Two electrons on a 4-sphere, between two solvable couplings

Two electrons on the surface of a 4-sphere in ℝ⁵ have H = −½(∇₁² + ∇₂²) + V, with V = 20/r along the chord r, for unit radius. For a radius of 20 bohr the energy is E/400 hartree. E is the lowest level of symmetry ³P°, whose states are functions of r times z₁ − z₂.

Bounds are rounded outwards (lower ones down, upper ones up), and λ's fraction of the way between the solvable couplings is rounded down. Relative errors come from the printed numbers.

Write the state as f(r) times the free state with orbital momenta 0 and 1. On f, H = 2 + K + V, and means ⟨…⟩ have the weight r⁵(4 − r²) on [0, 2]. Here Krᵏ = ¼k(k + 8) rᵏ − k(k + 4) rᵏ⁻². With V = λ/r and ε = E − 2, f = Σcₖrᵏ needs k(k + 4)cₖ = λcₖ₋₁ + [¼(k − 2)(k + 6) − ε]cₖ₋₂, with c₀ = 1.

To end at degree 4 the series needs ε = 12, and then c₁ = (1/5)λ, c₂ = −1 + (1/60)λ², c₃ = −(59/420)λ + (1/1260)λ³, c₄ = 7/32 − (9/1120)λ² + (1/40320)λ⁴ and c₅ = (167/10080)λ − (37/151200)λ³ + (1/1814400)λ⁵. The largest zero of c₅, λ² = 222 + √19224, λ ≈ 18.990804, gives the nodeless ground state f ≈ 1 + 3.798r + 5.011r² + 2.768r³ + 0.5466r⁴.

To end at degree 5 the series needs ε = 65/4, and then c₁ = (1/5)λ, c₂ = −65/48 + (1/60)λ², c₃ = −(997/5040)λ + (1/1260)λ³, c₄ = 975/2048 − (971/80640)λ² + (1/40320)λ⁴, c₅ = (1328053/29030400)λ − (1483/3628800)λ³ + (1/1814400)λ⁵ and c₆ = −1105/32768 + (2813683/1741824000)λ² − (533/62208000)λ⁴ + (1/108864000)λ⁶. The largest zero of c₆, λ ≈ 26.138561, gives likewise f ≈ 1 + 5.228r + 10.03r² + 9.003r³ + 3.827r⁴ + 0.6222r⁵.

ε(λ) is concave, being a minimum of linear functions, and λ = 20 lies at least 0.14119 of the way from 18.990804 to 26.138561, so ε ≥ 12 + 0.14119 × 17/4 ≥ 12.6000. The two exact states, used as trial states, give the tangents 12 + 1.009196 × 0.6008439 ≤ 12.60637 and 65/4 − 6.138561 × 0.5890494 ≤ 12.63409, whose slopes are their means of 1/r.

At λ = 20 itself, take ε = 12.58, the best from a scan, and stop at degree 5, working with exact coefficients and rounding only for display:
f ≈ 1 + 4r + 5.6183r² + 3.3832r³ + 0.78364r⁴ + 0.022748r⁵
(K + V − 12.58)f ≈ 0.0004579r⁴ + 0.08349r⁵.
Both are positive, so Barta gives ε ≥ 12.58.
With 12.7 and degree 4:
f ≈ 1 + 4r + 5.6083r² + 3.3508r³ + 0.74474r⁴
(K + V − 12.7)f ≈ −0.01622r³ − 0.5213r⁴.
Their signs differ everywhere, so the mean energy is lower and ε ≤ 12.7.

⟨Krᵏ⟩ = 0 and ⟨r⟩ = 32/21 give ⟨r²⟩ = 12/5, ⟨r³⟩ = 128/33, ⟨r⁴⟩ = 32/5, ⟨r⁵⟩ = 1536/143, ⟨r⁶⟩ = 128/7, ⟨r⁷⟩ = 2048/65 and ⟨r⁸⟩ = 384/7, and so on. So Barta's unrounded f has ⟨f²⟩ ≈ 1735.0, mean 12.58 + 0.02538645 and variance 4.541×10⁻⁵. The series ends at degree 5 with one change of sign at λ ≈ 15.02, where the second level is therefore at least 65/4, and it rises with λ, so Temple subtracts 4.541×10⁻⁵/(65/4 − 12.60538645).

Against the estimate ε ≈ 12.60538008 from 14 powers:
method | ε | relative error
chord | ≥ 12.6000 | 0.043%
series of degree 5 | ≥ 12.58 | 0.20%
Temple | ≥ 12.6053739 | 4.9×10⁻⁵%
better tangent | ≤ 12.60637 | 0.0079%
series of degree 4 | ≤ 12.7 | 0.75%
mean of Barta's f | ≤ 12.6053865 | 5.1×10⁻⁵%
Hence 14.6053739 ≤ E ≤ 14.6053865.